Replacing the long-range repulsion in an acyclic C₁₂H₁₄ non-Kekulé diradical by a short-range lower bound

The molecule is C₁₂H₁₄, with the SMILES [CH2]C=C(C=C)C([CH2])=C(C=C)C=C. Its 12 carbons, numbered in that order, have one π orbital each, and the 11 bonds are 1–2–3–4–5, 6–7, 8–9–10, 11–12, 3–6, 6–8 and 8–11. The Hamiltonian is H = −t Σ hᵢⱼ + U Σ nᵢ↑nᵢ↓ + Σ Vᵢⱼ(nᵢ − 1)(nⱼ − 1), where hᵢⱼ = Σσ (c†ᵢσ cⱼσ + h.c.) hops along a bond. Here t = 2.4 eV and U = 11.26 eV. The geometry is idealized as flat, with bonds of 1.4 Å and 120° angles; 1–2–3–6, 6–3–4–5, 2–3–6–7, 3–6–8–9, 6–8–9–10 and 6–8–11–12 are trans. The last sum has each pair of atoms once. At r Å apart, Vᵢⱼ is Ohno's form U/√(1 + (Ur/14.4)²) rounded to 0.01 eV, which at the shortest distances gives 7.59 eV at 1.40 Å, 5.25 eV at 2.425 Å and 4.68 eV at 2.80 Å.

E₀ is the lowest energy of this finite Pariser–Parr–Pople model with 12 π electrons. How much of the repulsion can a short-range model keep, while staying below it as an operator?

Bounds are rounded outwards (lower ones down, upper ones up), and the uniform repulsion W is rounded down. Errors come from the printed numbers.

Up to one-body terms the repulsion is ½Σᵢⱼ Vᵢⱼnᵢnⱼ, with Vᵢᵢ = U. Some of its rows are:
atom 1: 11.26, 7.59, 5.25, 4.68, 5.25, 3.67, 2.87, 3.28, 2.51, 2.20, 3.67, 2.87
atom 2: 7.59, 11.26, 7.59, 5.25, 4.68, 5.25, 3.67, 4.68, 3.28, 2.77, 5.25, 3.67
atom 3: 5.25, 7.59, 11.26, 7.59, 5.25, 7.59, 5.25, 5.25, 3.67, 2.87, 4.68, 3.28
atom 4: 4.68, 5.25, 7.59, 11.26, 7.59, 5.25, 4.68, 3.67, 2.87, 2.31, 3.28, 2.51
atom 5: 5.25, 4.68, 5.25, 7.59, 11.26, 3.67, 3.28, 2.87, 2.31, 1.95, 2.77, 2.20
atom 6: 3.67, 5.25, 7.59, 5.25, 3.67, 11.26, 7.59, 7.59, 5.25, 3.67, 5.25, 3.67

Put xᵢ = nᵢ − 1, so that Σxᵢ = 0; all eigenvalues below are on such neutral vectors. If V − W is positive semidefinite on them, dropping ½x·(V − W)x can only lower the energy. This is Onsager's argument, and it leaves the repulsion W and a one-body potential. The simpler model's ground state, tried in the full H, also gives an upper bound. A uniform on-site W can be as large as V's least eigenvalue, 1.714 eV, whose charge pattern is (0.06, −0.20, 0.48, −0.23, 0.07, −0.55, 0.21, 0.48, −0.23, 0.07, −0.20, 0.06). With W = 1.71 eV, the dropped term's mean in H's numerical ground state is spread over V's eigenvectors as follows.

eigenvalue v | ⟨x²⟩ along it | ½(v − 1.71)⟨x²⟩
1.714 | 0.6420 | 0.001
2.096 | 0.6112 | 0.118
2.901 | 0.6011 | 0.358
3.150 | 0.5820 | 0.419
3.205 | 0.5512 | 0.412
5.428 | 0.3689 | 0.686
5.979 | 0.2830 | 0.604
7.904 | 0.0978 | 0.303
9.623 | 0.1400 | 0.554
12.069 | 0.1201 | 0.622
19.781 | 0.0306 | 0.276

A small semidefinite program then chooses, for each of three ranges, a W that is positive semidefinite on neutral vectors and makes that mean nearly least, and V − W ⪰ 0 is checked exactly after rounding. The table has one entry of each symmetry class where some W isn't 0.

atom or pair | V | W on-site | W up to one bond | W up to two bonds
1 | 11.26 | 3.43 | 5.66 | 5.31
2 | 11.26 | 2.01 | 4.70 | 4.80
3 | 11.26 | 1.83 | 3.86 | 5.33
4 | 11.26 | 1.45 | 5.30 | 6.04
5 | 11.26 | 4.29 | 5.84 | 6.15
6 | 11.26 | 0.39 | 3.97 | 5.31
7 | 11.26 | 4.87 | 5.38 | 4.11
1–2 | 7.59 | 0 | 2.32 | 2.00
2–3 | 7.59 | 0 | 1.25 | 1.82
3–4 | 7.59 | 0 | 1.37 | 2.41
3–6 | 7.59 | 0 | 1.15 | 2.20
4–5 | 7.59 | 0 | 2.61 | 2.81
6–7 | 7.59 | 0 | 1.38 | 1.36
1–3 | 5.25 | 0 | 0 | 0.23
2–4 | 5.25 | 0 | 0 | 0.61
2–6 | 5.25 | 0 | 0 | 0.63
3–5 | 5.25 | 0 | 0 | 0.54
3–7 | 5.25 | 0 | 0 | 0.15
3–8 | 5.25 | 0 | 0 | 0.42
4–6 | 5.25 | 0 | 0 | 0.57

Each interacting model's energy is certified by Barta's inequality in Lieb's cone of spin-reflection-positive states, in about 5.5 s. The best determinant found, with Sᶻ = 1, gives −22.246 eV, which is 1.431 eV above the last row's upper bound. Errors are measured from that bound, as shares of this correlation energy.

W | largest eigenvalue of V − W | dropped term's mean in H's state | Σ⟨nᵢ↑nᵢ↓⟩ in the simpler model | E₀ ≥ | E₀ ≤ | lower bound's error
none (Hartree) | 19.78 | 7.797 | degenerate | −33.447 | – | 683%
uniform on-site | 18.07 | 4.353 | 2.50 | −28.869 | −22.607 | 363%
on-site | 17.13 | 2.905 | 2.28 | −27.093 | −23.019 | 239%
up to one bond | 11.58 | 1.450 | 2.17 | −25.267 | −23.510 | 111%
up to two bonds | 10.28 | 1.057 | 2.13 | −24.828 | −23.564 | 80%
all of V | 0.00 | 0.000 | 2.01 | −23.678 | −23.677 | –

Cutting V off in the fluctuations x, while keeping the one-body potential, isn't safe. Taking U alone or U and the bonds' Vᵢⱼ as W leaves least eigenvalues of −9.55 and −11.73 eV in V − W, and gives energies of about −13.541 and −25.537 eV, the first of which is above E₀.